Boundary terms in a cluster bound for the extended Hubbard model on a chain with four-rings, hexagons and six sites per cell at n = 1/3

Spin-½ electrons move on an infinite one-dimensional lattice with sites A, B, C, D, E and F in each cell. Each cell's bonds, with the far end's cell offset in brackets, are of four types:
  α: A–C, A–F, C–E, E–F
  β: B–D
  γ: C–D, D–F, B–A(1), B–E(1)
  δ: D–B(1)
Coordination numbers are 3 for A, C, E and F, and 4 for B and D.

  H = Σ_bonds [−t T_ij + V n_i n_j] + Σ_sites U d_i,

with T_ij = Σ_σ (c†_iσ c_jσ + h.c.), n_i = n_i↑ + n_i↓ and d_i = n_i↑ n_i↓. Here t = 1, V = 3 and U = 8. There are n = 1/3 electrons per site, or 2 per cell, and e is the ground-state energy per site.

Take the cluster A0 B0 C0 D0 B1, with sites numbered 1 to 5 in that order. Sites are named by position, so B1 is site B of cell 1. Which equalities between the means of equivalent operators raise its lower bound on e most, starting from equal weights?

Bounds are rounded outwards (lower ones down, upper ones up). Gaps and percentages come from the printed numbers.

Averaging a ground state over the lattice's symmetries keeps its energy and gives equivalent terms equal means. The equivalent sites are A ~ C ~ E ~ F and B ~ D. So if a cluster operator h has the same total coefficient, for each type of term, as one cell of H − μ Σ n_i, then 6e − 2μ = ⟨h⟩, which is at least the lowest level λ of h over all sectors of particle number and Sᶻ. Each bound has its own best μ, and a cluster's means refer to a mixture of the lowest states of h with the right density. The cluster has the bonds α 13, β 24, γ 34, δ 45. Equal weights give
  h = −4(T_13 + T_34) − (T_24 + T_45) + 16(d_1 + d_3) + (16/3)(d_2 + d_4 + d_5) + 12(n_1 n_3 + n_3 n_4) + 3(n_2 n_4 + n_4 n_5) − μ[2(n_1 + n_3) + (2/3)(n_2 + n_4 + n_5)],
and e ≥ −0.9665 at μ ≈ −0.13. The largest sector has 100 states. Some of the means that should agree are (uncertified)
  n_1 0.300, n_3 0.475;
  n_2 0.188, n_4 0.302, n_5 0.188.

Upper bounds come from trial states. Uncorrelated sites, filled at random so as to minimize just the on-site terms, have energy 5/9. A Hartree–Fock state in a doubled cell (local spins up to 0.28, hardly any net spin, densities that differ by up to 0.37 on equivalent sites) gives e ≤ −0.4353. Matrix-product states of bond dimension 16, 40 and 100 give e ≤ −0.5837, −0.5958 and −0.5966. A gap is the distance from a lower bound to −0.5966, relative to the energy 5/9 + 0.5966 ≈ 1.1522 gained over the uncorrelated sites.

If operators O₁ and O₂ are equivalent in the lattice, a multiple of O₁ − O₂ may be added to h, and the best one forces ⟨O₁⟩ = ⟨O₂⟩. We write X_ij = Σ_σ (c†_iσ c_jσ + h.c.) n_i,−σ. For the five types of operator whose means disagree most, among simple ones on up to three orbitals, imposing just the most violated relation gives
  n_3 − n_1, with mean 0.175: e ≥ −0.9519;
  n_4 − n_5, with mean 0.114: e ≥ −0.9637;
  X_42 − X_24, with mean 0.043: e ≥ −0.9599;
  X_45 − X_54, with mean 0.043: e ≥ −0.9599;
  d_4 − d_5, with mean 0.012: e ≥ −0.9601.
Each step below makes such trials and keeps the best, reoptimizing all coefficients. An arrow is a translation, and ~ another symmetry.
step | O₁ | O₂ | their sites | ⟨O₁⟩, ⟨O₂⟩ before | both after | lower bound | its rise as a share of the starting gap
1 | n_3 | n_1 | C0 ~ A0 | 0.475, 0.300 | 0.391 | −0.9519 | 3.9%
2 | X_42 | X_24 | D0 B0 ~ B0 D0 | 0.046, 0.008 | 0.025 | −0.9456 | 1.7%
3 | n_4 | n_5 | D0 ~ B1 | 0.292, 0.156 | 0.263 | −0.9410 | 1.2%
4 | n_4 | n_2 | D0 ~ B0 | 0.263, 0.109 | 0.221 | −0.9306 | 2.8%
5 | X_45 | X_54 | D0 B1 ~ B1 D0 | 0.022, 0.011 | 0.019 | −0.9300 | 0.2%

Steps 2 and 5 bring in operators that h did not contain. Rounded to three decimals, the final certificate, at μ = −1.072, adds to h
  1.186(n_3 − n_1) + 0.679(X_42 − X_24) + 0.783(n_4 − n_5) + 0.783(n_4 − n_2) + 0.679(X_45 − X_54).
With 0, 1, 2, … electrons the lowest levels are about 0.00, −3.435, −3.436, −3.06, 1.23, 6.78, 17.56, 38.23, 59.33, 112.31, 180.86. The proved minimum gives e ≥ [−3.4356 − 1.072 × 2]/6 ≥ −0.9300.

Optimizing the weights of H's terms imposes 6 relations and gives −0.9296. Whole families add next to nothing to that. The trials were of X_ij and n_i d_j, alone and in combination.

The gap 0.3330 of the best bound splits among the terms of H by the difference of their uncertified means:
term | coefficient per site | mean in the bound | in the best trial state | part of the gap
d_i on A, C, E and F | 16/3 | 0.0004 | 0.006 | 0.030
T_ij on α bonds | −2/3 | 0.771 | 0.644 | 0.085
n_i n_j on α bonds | 2 | 0.002 | 0.055 | 0.106
T_ij on β bonds | −1/6 | 0.285 | 0.229 | 0.009
T_ij on γ bonds | −2/3 | 0.550 | 0.499 | 0.034
n_i n_j on γ bonds | 2 | 0.006 | 0.032 | 0.052
T_ij on δ bonds | −1/6 | 0.285 | 0.222 | 0.011
Three smaller terms, not listed, make up 0.006.

Result: −0.9296 ≤ e ≤ −0.5966, a gap of 29%. The lower bound comes from optimizing the weights of H's terms, by a separate certificate that is not shown. The best mean-field energy found, −0.4353, is too high by 0.1613 to 0.4943.